Free energy of a lattice gas with plaquette interactions

Each site of the infinite square lattice is empty (0) or occupied (1). Every 2×2 block has Boltzmann weight 2 with no particle, three particles or four particles; 1 with one particle or just an adjacent pair; and is otherwise forbidden. Bound κ = lim Z^(1/N), where Z sums these weights on a rectangle of N sites with free boundaries. The free energy per site is −kT ln κ.

Bounds are rounded outwards (lower ones down, upper ones up). Gaps and percentages come from the printed numbers.

Let λₙ and μₙ be the growth factors of Z per row on an open strip and on a cylinder, with rows of n sites. Building Z column by column instead uses a matrix S that is symmetric, because the weights are mirror symmetric. Rayleigh's principle for S, with half of a strip as trial vector, gives κ^(n−m) ≥ λₙ/λₘ for odd m < n, and tr Sⁿ gives κⁿ ≤ μₙ for even n (Calkin–Wilf).

Each growth factor is the top eigenvalue of a transfer matrix T. Rows equivalent under spatial symmetry form one class. Entry (i, j) sums the weights of all rows of class j that can follow one of class i. Rows that are forbidden, or that nothing can follow, are left out.

Strip of 1, on 0, 1: T = [1 1; 1 1], so λ₁ = 2.
Strip of 2, on 00, 01, 11: T = [2 2 1; 1 1 2; 1 4 2] has the characteristic factor x³ − 5x² − 3x + 9, so λ₂ ≈ 5.2448.
Cylinder of 2, joined both ways round, on 00, 01, 11: T = [4 2 1; 1 1 4; 1 8 4] has the characteristic factor x³ − 9x² − 11x + 105, so μ₂ ≈ 8.9123.
Strip of 3, on 000, 001, 010, 011, 101, 111: T = [4 4 1 2 1 1; 2 3 0 2 1 2; 1 0 1 4 0 4; 1 2 2 6 0 4; 1 2 0 0 1 4; 1 4 4 8 4 4] maps (7, 6, 8, 11, 6, 16) to (104, 92, 123, 165, 89, 239), so 89/6 ≤ λ₃ ≤ 123/8. Numerically, λ₃ ≈ 15.028.
Cylinder of 3, on 000, 001, 011, 111: T = [8 6 3 1; 2 2 4 4; 1 4 2 8; 1 12 24 8] maps (13, 14, 21, 46) to (297, 322, 479, 1053), so 479/21 ≤ μ₃ ≤ 322/14. Numerically, μ₃ ≈ 22.879.
Strip of 4, on 0000, 0001, 0010, 0011, 0101, 0110, 0111, 1001, 1011, 1111: T = [8 8 4 4 2 1 2 2 2 1; 4 6 1 5 1 0 2 2 3 2; 2 1 2 4 1 2 6 0 2 4; 2 5 4 4 2 4 8 2 2 4; 1 1 1 2 1 0 4 0 2 8; 1 0 4 8 0 2 8 0 0 8; 1 2 6 8 4 4 12 0 8 8; 2 4 0 4 0 0 0 2 4 4; 1 3 2 2 2 0 8 2 2 8; 1 4 8 8 16 8 16 4 16 8] maps (9, 8, 10, 13, 10, 14, 21, 7, 13, 31) to (375, 326, 412, 558, 421, 597, 889, 292, 555, 1317), so 326/8 ≤ λ₄ ≤ 558/13. Numerically, λ₄ ≈ 42.330.
Cylinder of 4, on 0000, 0001, 0011, 0101, 0111, 1111: T = [16 16 8 2 4 1; 4 5 8 1 8 4; 2 8 12 0 8 8; 1 2 0 1 8 16; 1 8 8 4 20 16; 1 16 32 32 64 16] maps (6, 6, 9, 11, 16, 35) to (385, 405, 576, 717, 1050, 2326), so 576/9 ≤ μ₄ ≤ 405/6. Numerically, μ₄ ≈ 65.837.

Each eigenvalue lies between a Rayleigh quotient and the largest ratio (Tv)ᵢ/vᵢ of a positive vector (Collatz–Wielandt), and what follows uses those enclosures unrounded, or the exact values. The table skips some odd n, takes the best m, and gives the least gap so far in ln κ over the estimated entropy, Δ ≈ 0.455 per site.
n | m | κ ≥ | κ ≤ | gap/Δ | time
2 | 1 | 2.6224 | 2.9854 | 28% | <0.01 s
3 | 1 | 2.7411 | – | 19% | <0.01 s
4 | 3 | 2.8166 | 2.8486 | 2.5% | <0.01 s
5 | 3 | 2.8319 | – | 1.3% | <0.01 s
6 | 5 | 2.8389 | 2.8425 | 0.28% | <0.01 s
8 | 7 | 2.84166 | 2.84212 | 0.036% | <0.01 s
10 | 9 | 2.842025 | 2.842085 | 0.0046% | 0.01 s
12 | 11 | 2.8420739 | 2.8420821 | 0.00063% | 0.03 s
14 | 13 | 2.8420806 | 2.8420818 | 9.3×10⁻⁵% | 0.1 s
16 | 15 | 2.84208154 | 2.84208171 | 1.3×10⁻⁵% | 0.6 s

Parity matters here: λ₃/λ₂ = 2.865 exceeds κ and μ₃^(1/3) = 2.8389 is below κ. In ln κ, the row n = 4 lies 2.0% of Δ below the best lower bound and 0.50% above the best upper one, whereas the naive λ₄^(1/4) = 2.551 lies 24% below the lower.

Altogether 1.044536720 ≤ ln κ ≤ 1.044536781. Averaging each interaction independently, like Pauling, gives κ ≈ 2 × 5/4 = 2.5000, whose logarithm lies 28% of Δ below the lower bound.